Density-matrix bounds for HOSi⁻ as Si–O–H bends, (10e, 8o)

The model geometry is Cs, with these bond lengths in Å: Si–O 1.77; O–H 0.96. Angle: H–O–Si 104°. From there the angle Si–O–H is set to θ = 75°, 90°, 105°, 120°, 135°, 150°, 165° and 180°. At each point H is the Coulomb Hamiltonian of 10 electrons in the 8 natural orbitals of a ¹A′ CASSCF/def2-SVP solution, with 7 inner orbitals (6 a′, 1 a″) kept full. This finite model is defined by its integrals in double precision, and its lower bounds say nothing about the continuum.

Orbitals at 105° (Cs labels; main atomic weights; outer means beyond the valence shells):
1 (a′): Si 3s
2 (a′): on O; O 2s 74%, O 2p 19%
3 (a′): σ(Si–O); O 2p 70%, Si 3p 14%
4 (a″): O 2pπ
5 (a′): σ(O–H); O 2p 69%, H 1s 26%
6 (a′): σ*(O–H); H 1s 54%, O 2p 25%, non-valence 11%
7 (a″): partly outer O p
8 (a′): partly outer

E(θ) is H's lowest singlet eigenvalue, in millihartree (mEh) from −364.126 hartree. The correlation energy will mean its depth below the restricted Hartree–Fock solution of H that is reached from Φ, the closed-shell determinant of these orbitals with most weight in that state. How do the lower bounds hold up along this path, and do MP2 or coupled cluster fall below them?

Energy bounds are rounded outwards (lower ones down, upper ones up), and MP2, CCSD and CCSD(T) energies towards E. The bounds' gaps, and the percentages that follow, come from the printed numbers.

⟨H⟩ is linear in the one- and two-electron density matrices (the moments), so its minimum under conditions that every state obeys is a lower bound, here certified in interval arithmetic. The minimizing moments are called the optimum. With annihilators a, occupations n = a†a and their total N, ⟨B†B⟩ ≥ 0 for any linear combination B of monomials aa (D), a†a† (Q) or a†a (G). For aaa (T1) or a†aa (T2), the three-electron terms cancel in ⟨B†B + BB†⟩ ≥ 0. The moments are spin-invariant, and obey the sum rules ⟨X(N − 10)⟩ = ⟨XS_z⟩ = 0 for X = 1 or a†a.

Full CI gives the trial state Ψ (¹A′), which is numerically exact, so the gaps below are the lower bounds' own slack.
θ | natural occupations | weight of Φ | correlation energy | E ≤
75° | 2.00 2.00 1.98 1.97 1.97 0.03 0.03 0.03 | 0.96 | 102 | −82.097
90° | 2.00 2.00 1.98 1.97 1.97 0.03 0.03 0.02 | 0.96 | 100 | −94.538
105° | 2.00 2.00 1.98 1.98 1.97 0.03 0.02 0.02 | 0.96 | 98.3 | −98.406
120° | 2.00 2.00 1.98 1.98 1.98 0.03 0.02 0.02 | 0.96 | 96.6 | −95.058
135° | 2.00 2.00 1.98 1.98 1.98 0.02 0.02 0.02 | 0.97 | 95.0 | −86.059
150° | 2.00 2.00 1.98 1.98 1.98 0.02 0.02 0.02 | 0.97 | 93.0 | −74.072
165° | 2.00 2.00 1.98 1.98 1.98 0.02 0.02 0.02 | 0.97 | 90.6 | −62.967
180° | 2.00 2.00 1.98 1.98 1.98 0.02 0.02 0.02 | 0.97 | 88.1 | −57.155

Lower bounds, with each gap as a share of the correlation energy:
θ | DQ | DQG | DQG+T1 | DQG+T1+T2
75° | −596 (504%) | −86.19 (4.0%) | −85.12 (3.0%) | −82.405 (0.30%)
90° | −583 (488%) | −98.63 (4.1%) | −97.40 (2.9%) | −94.827 (0.29%)
105° | −571 (481%) | −102.52 (4.2%) | −101.14 (2.8%) | −98.681 (0.28%)
120° | −557 (478%) | −99.18 (4.3%) | −97.70 (2.7%) | −95.321 (0.27%)
135° | −539 (477%) | −90.18 (4.3%) | −88.62 (2.7%) | −86.311 (0.27%)
150° | −518 (477%) | −78.13 (4.4%) | −76.54 (2.7%) | −74.312 (0.26%)
165° | −496 (478%) | −66.85 (4.3%) | −65.30 (2.6%) | −63.191 (0.25%)
180° | −479 (479%) | −60.58 (3.9%) | −59.26 (2.4%) | −57.357 (0.23%)
mean seconds | 0.2 | 0.3 | 0.6 | 4.7

Next is the DQG optimum, uncertified. An eigenvalue is the least value of a condition's mean square over B with coefficients of norm 1 (– if above −10⁻⁵).
θ | DQG gap | largest difference from Ψ's occupations | T1 eigenvalue | T2 eigenvalue | gap closed by T1
75° | 4.093 | 0.0026 | −0.0014 | −0.0018 | 26%
90° | 4.092 | 0.0024 | −0.0016 | −0.0023 | 30%
105° | 4.114 | 0.0023 | −0.0019 | −0.0026 | 34%
120° | 4.122 | 0.0022 | −0.0020 | −0.0028 | 36%
135° | 4.121 | 0.0022 | −0.0021 | −0.0030 | 38%
150° | 4.058 | 0.0021 | −0.0022 | −0.0032 | 39%
165° | 3.883 | 0.0020 | −0.0022 | −0.0033 | 40%
180° | 3.425 | 0.0018 | −0.0018 | −0.0028 | 39%

At 105°, Ψ has the leading weights |22222000⟩ 0.964, |22112011⟩ 0.0068, |22220200⟩ 0.0059 (digits are occupations of that point's natural orbitals, in order). The DQG optimum violates T2, for example on orbitals 3 [σ(Si–O)], 5 [σ(O–H)], 6 [σ*(O–H)] and 8 [partly outer]. Take B₁ = a†₆↓a₆↑a₃↑, B₂ = a†₆↓a₈↑a₃↑ and B₃ = a†₈↓a₆↑a₅↑, with {B₂†, B₃} = 0 (braces are anticommutators).
rounded mean of | Ψ | DQG
{B₁†, B₁} = n₃↑n₆↑(1−n₆↓) + (1−n₃↑)(1−n₆↑)n₆↓ = n₆↓ + n₃↑n₆↑ − n₃↑n₆↓ − n₆↑n₆↓ | 0.00647 | 0.00594
{B₂†, B₂} = n₃↑(1−n₆↓)n₈↑ + (1−n₃↑)n₆↓(1−n₈↑) | 0.00164 | 0.00122
{B₃†, B₃} = n₅↑n₆↑(1−n₈↓) + (1−n₅↑)(1−n₆↑)n₈↓ | 0.00134 | 0.00072
{B₁†, B₂} = [n₃↑(1−n₆↓) − (1−n₃↑)n₆↓]a†₆↑a₈↑ = (n₃↑ − n₆↓)a†₆↑a₈↑ | 0.00217 | 0.00289
{B₁†, B₃} = −[n₆↑ + (1−n₆↑)]a†₃↑a†₈↓a₆↓a₅↑ = −a†₃↑a†₈↓a₆↓a₅↑ | 0.00095 | 0.00157
For B = B₁ − 2B₂ − 2B₃, the last column gives ⟨B†B + BB†⟩ = 0.00594 + 4×0.00122 + 4×0.00072 − 4×0.00289 − 4×0.00157 = −0.00414, against 0.00591 in Ψ. Alone, this 3×3 block gives E ≥ −102.48, closing 1.0% of the gap.

That optimum also violates T1, for example on orbitals 3 [σ(Si–O)], 6 [σ*(O–H)] and 8 [partly outer]. Take B₁ = a₈↑a₆↓a₃↑ and B₂ = a₈↓a₈↑a₃↑.
rounded mean of | Ψ | DQG
{B₁†, B₁} = n₃↑n₆↓n₈↑ + (1−n₃↑)(1−n₆↓)(1−n₈↑) = 1 − n₃↑ − n₆↓ − n₈↑ + n₃↑n₆↓ + n₃↑n₈↑ + n₆↓n₈↑ | 0.00079 | 0.00089
{B₂†, B₂} = n₃↑n₈↑n₈↓ + (1−n₃↑)(1−n₈↑)(1−n₈↓) | 0.00122 | 0.00071
{B₁†, B₂} = −[n₃↑n₈↑ − (1−n₃↑)(1−n₈↑)]a†₆↓a₈↓ = (1 − n₃↑ − n₈↑)a†₆↓a₈↓ | −0.00063 | −0.00110
In the last column the cross term's size exceeds the Cauchy–Schwarz limit √(0.00089×0.00071) = 0.00079. For B = B₁ + B₂, ⟨B†B + BB†⟩ = 0.00089 + 0.00071 − 2×0.00110 = −0.00060, against 0.00075 in Ψ. Alone, this 2×2 block gives E ≥ −102.50, closing 0.5% of the gap.

At 120°, where the DQG gap is largest in mEh, Ψ has the leading weights |22222000⟩ 0.964, |22112011⟩ 0.0068, |22220200⟩ 0.0064. The DQG optimum violates T1, for example on orbitals 3 [σ(Si–O)], 6 [σ*(O–H)] and 8 [partly outer O p]. Take B₁ = a₈↓a₆↑a₃↑, B₂ = a₈↓a₈↑a₃↑ and B₃ = a₈↑a₆↓a₃↑.
rounded mean of | Ψ | DQG
{B₁†, B₁} = n₃↑n₆↑n₈↓ + (1−n₃↑)(1−n₆↑)(1−n₈↓) = 1 − n₃↑ − n₆↑ − n₈↓ + n₃↑n₆↑ + n₃↑n₈↓ + n₆↑n₈↓ | 0.00612 | 0.00593
{B₂†, B₂} = n₃↑n₈↑n₈↓ + (1−n₃↑)(1−n₈↑)(1−n₈↓) | 0.00136 | 0.00113
{B₃†, B₃} = n₃↑n₆↓n₈↑ + (1−n₃↑)(1−n₆↓)(1−n₈↑) | 0.00084 | 0.00069
{B₁†, B₂} = [n₃↑n₈↓ − (1−n₃↑)(1−n₈↓)]a†₆↑a₈↑ = −(1 − n₃↑ − n₈↓)a†₆↑a₈↑ | −0.00210 | −0.00234
{B₁†, B₃} = [n₃↑ + (1−n₃↑)]a†₆↑a†₈↓a₈↑a₆↓ = a†₆↑a†₈↓a₈↑a₆↓ | −0.00089 | −0.00018
{B₂†, B₃} = −[n₃↑n₈↑ − (1−n₃↑)(1−n₈↑)]a†₈↓a₆↓ = (1 − n₃↑ − n₈↑)a†₈↓a₆↓ | 0.00063 | 0.00104
For B = B₁ + 2B₂ − 2B₃, the last column gives ⟨B†B + BB†⟩ = 0.00593 + 4×0.00113 + 4×0.00069 − 4×0.00234 + 4×0.00018 − 8×0.00104 = −0.00375, against 0.00504 in Ψ. Alone, this 3×3 block gives E ≥ −99.15, closing 0.7% of the gap.

That optimum also violates T2, for example on orbitals 3 [σ(Si–O)], 5 [σ(O–H)], 6 [σ*(O–H)] and 7 [partly outer O p]. Take B₁ = a†₇↓a₆↑a₃↑ and B₂ = a†₇↓a₆↑a₅↑.
rounded mean of | Ψ | DQG
{B₁†, B₁} = n₃↑n₆↑(1−n₇↓) + (1−n₃↑)(1−n₆↑)n₇↓ = n₇↓ + n₃↑n₆↑ − n₃↑n₇↓ − n₆↑n₇↓ | 0.01148 | 0.01110
{B₂†, B₂} = n₅↑n₆↑(1−n₇↓) + (1−n₅↑)(1−n₆↑)n₇↓ | 0.00127 | 0.00034
{B₁†, B₂} = [n₆↑(1−n₇↓) − (1−n₆↑)n₇↓]a†₃↑a₅↑ = (n₆↑ − n₇↓)a†₃↑a₅↑ | −0.00276 | −0.00289
In the last column the cross term's size exceeds the Cauchy–Schwarz limit √(0.01110×0.00034) = 0.00194. For B = B₁ + 3B₂, ⟨B†B + BB†⟩ = 0.01110 + 9×0.00034 − 6×0.00289 = −0.00318, against 0.00635 in Ψ. Alone, this 2×2 block gains next to nothing.

At 180°, Ψ has the leading weights |22222000⟩ 0.969, |22121011⟩ 0.0058, |22202200⟩ 0.0056. The DQG optimum violates T1, for example on orbitals 3 [on O], 4 [σ(O–H)], 6 [σ*(O–H)] and 8 [outer O p]. Take B₁ = a₈↑a₆↑a₄↓ and B₂ = a₈↓a₈↑a₃↑.
rounded mean of | Ψ | DQG
{B₁†, B₁} = n₄↓n₆↑n₈↑ + (1−n₄↓)(1−n₆↑)(1−n₈↑) = 1 − n₄↓ − n₆↑ − n₈↑ + n₄↓n₆↑ + n₄↓n₈↑ + n₆↑n₈↑ | 0.0040 | 0.0040
{B₂†, B₂} = n₃↑n₈↑n₈↓ + (1−n₃↑)(1−n₈↑)(1−n₈↓) | 0.0005 | 0.0001
{B₁†, B₂} = −[n₈↑ + (1−n₈↑)]a†₄↓a†₆↑a₈↓a₃↑ = −a†₄↓a†₆↑a₈↓a₃↑ | 0.0005 | 0.0018
In the last column the cross term's size exceeds the Cauchy–Schwarz limit √(0.0040×0.0001) = 0.0006. For B = B₁ − 2B₂, ⟨B†B + BB†⟩ = 0.0040 + 4×0.0001 − 4×0.0018 = −0.0028, against 0.0040 in Ψ. Alone, this 2×2 block, the better of two tried, gives E ≥ −60.55, closing 0.9% of the gap.

MP2, CCSD (iterated from the CISD amplitudes) and CCSD(T) are floating-point values for the same H, on the restricted Hartree–Fock solution that Φ relaxes to.
θ | HOMO–LUMO gap (hartree) | MP2 | CCSD | CCSD(T)
75° | 1.00 | −80.24 | −81.29 | −81.52
90° | 1.14 | −91.1 | −93.84 | −94.02
105° | 1.18 | −93.9 | −97.77 | −97.93
120° | 1.18 | −90.1 | −94.45 | −94.61
135° | 1.18 | −80.8 | −85.48 | −85.63
150° | 1.19 | −68.7 | −73.52 | −73.67
165° | 1.19 | −57.7 | −62.45 | −62.59
180° | 1.17 | −52.2 | −56.69 | −56.81
All the values shown lie above the upper bounds, and so above E.

One point's lower bound and another's upper bound enclose E(180°) − E(105°), which the trial energies put at 41.251.
conditions | at least | at most | width over that
DQG | −60.58 − (−98.406) = 37.826 | −57.155 − (−102.52) = 45.365 | 18%
DQG+T1 | −59.26 − (−98.406) = 39.146 | −57.155 − (−101.14) = 43.985 | 12%
DQG+T1+T2 | −57.357 − (−98.406) = 41.049 | −57.155 − (−98.681) = 41.526 | 1.2%
DQG+T1 proves that 105° is the lowest of these points in this orbital space, whereas DQG cannot rule out 90° or 120°.